Rydberg blockade on a king's graph with vacancies (22 atoms), at detuning Δ = −1

22 atoms sit on a square grid of spacing 1 (dots are empty):
  1  2  3  .  .
  4  5  6  7  8
  9 10  . 11 12
 13 14 15 16 17
 18 19 20 21 22
A radius of 1.6 blockades 57 pairs. No such pair may be doubly excited. In units of half the Rabi frequency, H = −Σ σˣᵢ − Δk on the allowed configurations, where k counts excited atoms and Δ = −1. Bound the lowest energy E₀.

Bounds, including those on Hψ/ψ, ⟨k⟩ and the cliques' levels, are rounded outwards (lower ones down, upper ones up). Widths come from the printed bounds.

Keeping the blockade only inside the cliques {1}, {2,3,5,6}, {4,9,10}, {7,8,11,12}, {13,14,18,19}, {15,16,20,21}, {17,22} enlarges the space, which can only lower the energy. Each clique is then a superatom whose drive grows as √size, with lowest level −(−1 + √(1 + 4×4))/2 > −1.562, −(−1 + √(1 + 4×3))/2 > −1.303, −(−1 + √(1 + 4×2))/2 = −1 and −(−1 + √(1 + 4×1))/2 > −0.619, so E₀ ≥ −4×1.562 − 1.303 − 1 − 0.619 = −9.17.

Off-diagonal elements are ≤ 0, so E₀ ≥ min Hψ/ψ for any ψ > 0 (Barta). The N(k) configurations with k excitations leave at most F(k) atoms free to be excited. Take ψ = 0.43ᵏ. Then Hψ/ψ (last column) is lowest for an excited set that leaves the most free:
k | N | such a set | its free atoms | F | −k/0.43 + k − 0.43F ≥
0 | 1 | {} | {1…22} | 22 | −9.46
1 | 22 | {1} | {3,6…22} | 18 | −9.07
2 | 174 | {1,3} | {8…22} | 15 | −9.11
3 | 614 | {1,3,8} | {9,10,13…22} | 12 | −9.14
4 | 985 | {1,3,9,18} | {8,11,12,15,16,17,20,21,22} | 9 | −9.18
5 | 673 | {1,3,8,9,18} | {15,16,17,20,21,22} | 6 | −9.21
6 | 186 | {1,3,9,18,20,22} | {8,11,12} | 3 | −9.25
7 | 17 | {1,3,8,9,15,17,18} | {} | 0 | −9.28
So this ψ gives E₀ ≥ −9.46. From above, ψ = 0.35ᵏ weights the rows by N×0.1225ᵏ, mostly k = 0 (13.0%), k = 1 (35.1%), k = 2 (34.0%), k = 3 (14.7%) and k = 4 (2.9%). The unrounded weights give ⟨k⟩ ≥ 1.600, so E₀ ≤ −(−1 + 2/0.35)⟨k⟩ ≤ −7.54.

Now let ψ be any function of k. Barta gives E₀ ≥ −9.14 if every ratio r(k) = ψ(k+1)/ψ(k) has F(k)r(k) ≤ 9.14 + k − k/r(k−1). Rounding each down:
  r(0) = 9.14/22 → 0.4154
  r(1) = (9.14 + 1 − 1/0.4154)/18 → 0.4295
  r(2) = (9.14 + 2 − 2/0.4295)/15 → 0.4322
  r(3) = (9.14 + 3 − 3/0.4322)/12 → 0.4332
  r(4) = (9.14 + 4 − 4/0.4332)/9 → 0.434
  r(5) = (9.14 + 5 − 5/0.434)/6 → 0.4365
  r(6) = (9.14 + 6 − 6/0.4365)/3 → 0.4647
and finally 9.14 + 7 − 7/0.4647 ≈ 1.1 ≥ 0. This is a tridiagonal eigenproblem with squared off-diagonals (k+1)F(k) = 22, 36, 45, 48, 45, 36, 21. Rayleigh's upper bound replaces F(k) by its mean (k+1)N(k+1)/N(k), giving 22, 2²×174/22 ≈ 31.6, 3²×614/174 ≈ 31.8, 4²×985/614 ≈ 25.7, 5²×673/985 ≈ 17.1, 6²×186/673 ≈ 9.95, 7²×17/186 ≈ 4.48.

Barta's and Rayleigh's bounds, each optimized separately, with parameters counted after symmetry and widths relative to the 7.665 that driving provably gains:
  ψ(k), from the two tridiagonal eigenvalues (7 parameters): [−9.1385, −7.5594], 21%
  a factor per excited atom (22 parameters, 0.1 s): [−8.7244, −7.6506], 14%
  × a function of k (28 parameters, 0.2 s): [−8.1793, −7.6543], 6.8%
  × a factor per free atom (46 parameters, 2 s): [−7.7366, −7.6646], 0.94%
  × pair factors at distance 2 in the blockade graph (104 parameters, 6 s): [−7.7009, −7.6648], 0.47%
  eigenvector (all 2672 configurations): [−7.6651, −7.6650]

Eigenvectors also give E₀ ≥ −7.239 at Δ = −1.25 and −8.1321 at −0.75. By concavity in Δ, the ground state's ⟨k⟩ lies between 4(7.665 − 7.239) = 1.704 and 4(8.1321 − 7.665) = 1.8684.